Bounds on the magnetization curve of the spin-1/2 Heisenberg antiferromagnet on a partly bond-decorated maple-leaf lattice, J = (1/2, 1/4, 1/3, 1)

Spins 1/2 sit on the infinite maple-leaf lattice with an extra site on each bond of one kind. Its 2D cell has twelve sites (A1 to A6, B1 to B6), and B3(−1,0) is B3 shifted by (−1,0) cells. Each cell's 21 bonds form four symmetry classes:
class 1, J₁ = 1/2: A1–B4, A2–B3, A3–B1, A4–B6, A5–B2, A6–B5 (making dimers)
class 2, J₂ = 1/4: A1–B1, A2–B5, A3–B2, A4–B3(−1,0), A5–B4, A6–B6(1,0) (making dimers)
class 3, J₃ = 1/3: A1–A6(−1,−1), A2–A5, A3–A4 (original bonds, making dimers)
class 4, J₄ = 1: A1–A2, A1–A4(0,−1), A2–A3(1,0), A3–A6(−1,−1), A4–A5, A5–A6 (original bonds, making hexagons)
H = Σ J Sᵢ·Sⱼ − h Σ Sᶻᵢ counts each bond once, with ħ = 1. Bound the ground-state energy per site e at every h ≥ 0, and the field h* at which all spins become polarized.

Decimal bounds and ranges are rounded outwards (lower ends down, upper ends up). Gaps and the trial energy's size come from the rounded bounds.

Let c₁, c₂, c₃, c₄ be the mean of ⟨S·S⟩ over each class, and m that of ⟨Sᶻ⟩, which by site letter is m = (1/2)m(A) + (1/2)m(B). Then e = (1/4)c₁ + (1/8)c₂ + (1/12)c₃ + (1/2)c₄ − hm. A piece with total spin T has Tᶻ ≤ T, so any rising line under its levels, plotted against T, is an operator inequality in Tᶻ. Averaged over the piece's symmetry copies, it holds for these means in any state. S₁, S₂, … are a piece's spins as listed, and a sum of spins shares its letter with its quantum number.

The bond A1–B4 has levels −3/4, 1/4 at T = 0, 1, so c₁ ≥ max[−3/4, m(A) + m(B) − 3/4].
The bond A1–B1 likewise gives c₂ ≥ max[−3/4, m(A) + m(B) − 3/4].
The bond A1–A6(−1,−1) likewise gives c₃ ≥ max[−3/4, 2m(A) − 3/4].
The bond A1–A2 likewise gives c₄ ≥ max[−3/4, 2m(A) − 3/4].
(a) On the three-arm star {A1, A2, B4, A4(0,−1)}, K = S₂+S₃+S₄ and T = S₁+K give S₁·K = (1/2)T(T+1) − (1/2)K(K+1) − 3/8. Its lowest level for each T is −3/4, −5/4, 3/4 at T = 0, 1, 2, and Tᶻ averages to 3m(A) + m(B). So
  c₁ + 2c₄ ≥ max[−5/4, 6m(A) + 2m(B) − 13/4].
(b) The three-arm star {A1, A2, A4(0,−1), A6(−1,−1)} has the levels of (a), and Tᶻ averages to 4m(A). So
  c₃ + 2c₄ ≥ max[−5/4, 8m(A) − 13/4].
(c) On the two-arm star {A1, B1, B4}, K = S₂+S₃ and T = S₁+K give S₁·K = (1/2)T(T+1) − (1/2)K(K+1) − 3/8. Its lowest level for each T is −1, 1/2 at T = 1/2, 3/2, and Tᶻ averages to m(A) + 2m(B). So
  c₁ + c₂ ≥ max[−1, (3/2)m(A) + 3m(B) − 7/4].

Minimizing e under these, with c₁ ≤ 1/4, c₂ ≤ 1/4, c₃ ≤ 1/4, c₄ ≤ 1/4, |m(A)| ≤ 1/2 and |m(B)| ≤ 1/2, gives a broken line:
h | optimal c₁, c₂, c₃, c₄ | optimal m(A), m(B) | e ≥
0 to 1/12 | −1/4, −3/4, −1/4, −1/2 | −1/2, 1/2 | −41/96
1/12 to 5/12 | −1/2, −1/2, −1/2, −3/8 | 0, 1/4 | −5/12 − (1/8)h
5/12 to 73/96 | −13/44, −13/44, −13/44, −21/44 | 3/22, 7/22 | −395/1056 − (5/22)h
73/96 to 47/24 | −3/20, 1/20, −3/20, −11/20 | 1/10, 1/2 | −51/160 − (3/10)h
47/24 to 71/24 | −1/12, 1/12, −5/12, −5/12 | 1/6, 1/2 | −73/288 − (1/3)h
above 71/24 | 1/4, 1/4, 1/4, 1/4 | 1/2, 1/2 | 23/96 − (1/2)h
As e is concave in h, and its slope is at least −1/2, only the corners need proof, each by a positive combination of the inequalities. For example:
  h = 0: e = (1/24)c₂ + (1/6)(c₁ + 2c₄) + (1/12)(c₃ + 2c₄) + (1/12)(c₁ + c₂) ≥ −1/32 − 5/24 − 5/48 − 1/12 = −41/96
  h = 73/96: e = (1/192)(c₁ − m(A) − m(B)) + (3/32)(c₄ − 2m(A)) + (23/192)(c₁ + 2c₄) + (1/12)(c₃ + 2c₄) + (1/16)(2c₁ + 2c₂ − 3m(A) − 6m(B)) ≥ −1/256 − 9/128 − 115/768 − 5/48 − 7/32 = −35/64
  h = 71/24: e = (47/48)(−m(B)) + (1/8)(c₁ − m(A) − m(B)) + (1/12)(c₃ − 2m(A)) + (1/2)(c₄ − 2m(A)) + (1/16)(2c₁ + 2c₂ − 3m(A) − 6m(B)) ≥ −47/96 − 3/32 − 1/16 − 3/8 − 7/32 = −119/96

Trial states give upper bounds. In the cone state the spins have azimuth 0° at A1, 180° at A2, 0° at A3, 180° at A4, 0° at A5, 180° at A6, 180° at B1, 180° at B2, 0° at B3, 180° at B4, 0° at B5, 0° at B6 in every cell, and one polar angle θ. So e ≤ −(23/96) sin²θ + (23/96) cos²θ − (1/2)h cos θ, which is least at cos θ = (12/23)h, up to 1.
State 1 has all spins up: c₁ = 1/4, c₂ = 1/4, c₃ = 1/4, c₄ = 1/4 and m = 1/2, so e ≤ 23/96 − (1/2)h.

The pieces are added one at a time below. Gaps are relative to 0.239, the size of the trial energy at h = 0. The last column is what the inequalities allow once e is at most the trial energy, before that is rounded.
h | e ≥ from bonds | with (a) | with (b) | with (c) | e ≤ | gap | m over its saturated value
0 | −0.719 | −0.469 | −0.469 | −0.428 | −0.239 (cone) | 79% | ≤ 0.68
0.5 | −0.719 | −0.532 | −0.494 | −0.488 | −0.272 (cone) | 90% | ≤ 0.79
1 | −0.782 | −0.678 | −0.644 | −0.619 | −0.370 (cone) | 104% | ≤ 0.89
1.5 | −0.907 | −0.828 | −0.794 | −0.769 | −0.533 (cone) | 99% | 0.14 to 0.97
2 | −1.032 | −0.978 | −0.944 | −0.921 | −0.760 (state 1) | 67% | 0.36 to 1.00
2.5 | −1.157 | −1.128 | −1.108 | −1.087 | −1.010 (state 1) | 32% | 0.53 to 1.00

Above h = 71/24 the lower bound equals the polarized state's energy, so h* ≤ 71/24. The cone is lower than that state up to h = 23/12. Small tilts εu, with u = −6, 6, −6, 6, −6, 6, 1, 1, −1, 1, −1, −1 on A1, A2, A3, A4, A5, A6, B1, B2, B3, B4, B5, B6, do better. As Σ(uᵢ − uⱼ)² is 294, 294, 432 and 864 by class, they change a cell's energy by ε²/2 times hΣSᵢuᵢ² − ΣJSᵢSⱼ(uᵢ − uⱼ)² = 111h − 2457/8, which is negative for h < 819/296. So 2.766 ≤ h* ≤ 2.959.